Casimir bounds for Ni₁₀ as a 10-site fragment of the face-centred cubic lattice

All 10 sites are Ni²⁺ (s = 1). H = Σ J Sᵢ·Sⱼ over 19 bonds (model values, cm⁻¹):
J = 10 on 1–2, 1–3, 1–6, 1–7, 1–8, 2–4, 2–6, 2–8, 2–9, 3–5, 3–7, 3–8, 3–10, 4–9, 5–10, 6–8, 7–8, 8–9, 8–10
Bound E₀, the lowest of its 59,049 energies, by splitting H into solvable pieces.

Bounds are rounded outwards (lower ones down, upper ones up). Gaps, the slack and its shares come from the printed numbers.

If H is a sum of pieces, E₀ is at least the sum of their lowest eigenvalues. S(A) sums the spins on the sites A, so S(A)² = Σ s(s+1) + 2Σ Sᵢ·Sⱼ. Two such spins of sizes a and b, coupled to c (written a ⊗ b → c), have S(A)·S(B) = [c(c+1) − a(a+1) − b(b+1)]/2. Images are under (2 3)(4 5)(6 7)(9 10).

Minimizing each bond, E₀ ≥ −19×10×1×(1 + 1) = −380. That would need S₈·S(1,2,3,6,7,9,10) = −7×2 = −14, below its minimum −8.

A star is a site with some of its neighbours. A linear program shares the couplings among stars:
  5 S₈·S(1,2,3,6,7,9,10) ≥ −5×1×(7 + 1) = −40
  5 S₁·S(2,3,6,7,8) ≥ −5×1×(5 + 1) = −30
  5 S₂·S(1,4,6,8,9) ≥ −5×1×(5 + 1) = −30; likewise S₃·S(1,5,7,8,10)
  5 S₆·S(1,2,8) ≥ −5×1×(3 + 1) = −20; likewise S₇·S(1,3,8)
  5 S₉·S(2,4,8) ≥ −5×1×(3 + 1) = −20; likewise S₁₀·S(3,5,8)
  5 S₄·S(2,9) ≥ −5×1×(2 + 1) = −15; likewise S₅·S(3,10)
Pairs in several pieces get their full J: 2×5 = 10 on 1–2, 1–6, 1–8, 2–4, 2–6, 2–8, 2–9, 4–9, 6–8, 8–9 (and pairs equivalent by symmetry). So E₀ ≥ −40 − 30 − 2×30 − 2×20 − 2×20 − 2×15 = −240. No weights do better: ⟨Sᵢ·Sⱼ⟩ = −1 on 1–2, 1–3, 1–8, 2–6, 2–8, 3–7, 3–8, 8–9, 8–10; −1.5 on 1–6, 1–7, 2–4, 2–9, 3–5, 3–10, 4–9, 5–10, 6–8, 7–8 obeys all such inequalities at this energy. But it makes S(1,2,6,8)² = 8 + 2×(−4×1 − 2×1.5) = −6, below its minimum 0.

Adding triangles and tetrahedra:
  5 S₈·S(2,7,9,10) ≥ −5×1×(4 + 1) = −25; likewise S₈·S(3,6,9,10)
  2.5 S(1,2,6,8)² ≥ 0; likewise S(1,3,7,8)²
  2.5 S(1,2,6)² ≥ 0; likewise S(1,3,7)²
  5 S(2,4,9)² ≥ 0; likewise S(3,5,10)²
Pairs in several pieces get their full J: 2×5 = 10 on 1–2, 1–6, 1–8, 2–6, 2–8, 6–8, 8–9 (and pairs equivalent by symmetry). Subtract the squares' s(s+1) terms, 65×2 = 130. So E₀ ≥ −2×25 − 130 = −180. Bicliques such as S(1,8)·S(2,3,6,7) gain nothing.

Any state's mean energy bounds E₀ from above. A collinear state with 2, 3, 6, 7, 9, 10 down frustrates 1–8, 2–6, 2–9, 3–7, 3–10 and gives −14×10 + 5×10 = −90. In a coupled state Sᵢ acts as gᵢS(A) (projection theorem), with g = 1 at first. Joining A to B adds the energy K times the product S(A)·S(B), where K = Σ J gᵢgⱼ over the bonds between them:
  Align S(1,8) to 2: g = 1/2, inner bonds 10×1 = 10.
  Align S(2,9) to 2: g = 1/2, inner bonds 10×1 = 10.
  Align S(3,10) to 2: g = 1/2, inner bonds 10×1 = 10.
  Align S(6,7) to 2: g = 1/2.
  S(3,10) with S₅, 2 ⊗ 1 → 1: product (2 − 6 − 2)/2 = −3, K = 2×10×(1/2) = 10, energy −30; g scales by (6 − 3)/2 = 3/2 and −1/2.
  S(2,9) with S₄, 2 ⊗ 1 → 1: product (2 − 6 − 2)/2 = −3, K = 2×10×(1/2) = 10, energy −30; g scales by (6 − 3)/2 = 3/2 and −1/2.
  S(2,4,9) with S(3,5,10), 1 ⊗ 1 → 2: product (6 − 2 − 2)/2 = 1, K = 0, energy 0; g scales by 1/2 and 1/2.
  S(2,3,4,5,9,10) with S(6,7), 2 ⊗ 2 → 4: product (20 − 6 − 6)/2 = 4, K = 2×10×(3/8)×(1/2) = 3.75, energy 15; g scales by 1/2 and 1/2.
  S(1,8) with S(2…7,9,10), 2 ⊗ 4 → 2: product (6 − 6 − 20)/2 = −10, K = 6×10×(3/16)×(1/2) + 4×10×(1/4)×(1/2) = 10.625, energy −106.25.
So E₀ ≤ 3×10 − 2×30 + 15 − 106.25 = −121.25, with S = 2.

method | certified E₀ | relative gap to −130.35
19 bonds | ≥ −380.00 | 192%
+ 216 stars | ≥ −240.00 | 84%
+ 14 triangles and tetrahedra | ≥ −180.00 | 38%
+ 23 bicliques | ≥ −180.00 | 38%
+ mixtures of S(A)², S(B)², S(A)·S(B) (0.6 s) | ≥ −144.21 | 11%
SDP, ⟨O†O⟩ ≥ 0 for O linear in the spins (25 moments, <0.1 s) | ≥ −185.88 | 43%
SDP, O quadratic (560 moments, 0.2 s) | ≥ −136.71 | 4.9%
collinear | ≤ −90.00 | 31%
coupled | ≤ −121.25 | 7.0%
matrix-product state (51 multiplets kept, S = 1, 0.6 s) | ≤ −130.35 | 0

Uncertified ⟨Sᵢ·Sⱼ⟩, averaged over images, in the matrix-product state (coupled state in brackets): −0.939 (−0.938) on 1–2, −0.889 (−1.250) on 1–6, 0.686 (1.000) on 1–8, −1.030 (−1.500) on 2–4, −0.169 (0.750) on 2–6, −0.374 (−0.938) on 2–8, −0.061 (1.000) on 2–9, −1.226 (−1.500) on 4–9, −1.062 (−1.250) on 6–8, −1.111 (−0.938) on 8–9. The last split's slack, −130.35 + 180 = 49.65, divides among its pieces by how far their means in that state (from unrounded correlations) exceed their minima:
piece | mean | minimum | share with images
5 S(2,4,9)² | 6.8 | 0 | 27%
5 S₈·S(2,7,9,10) | −18.3 | −25 | 27%
2.5 S(1,2,6,8)² | 6.3 | 0 | 25%
2.5 S(1,2,6)² | 5.0 | 0 | 20%
Rounding makes the shares total 99%.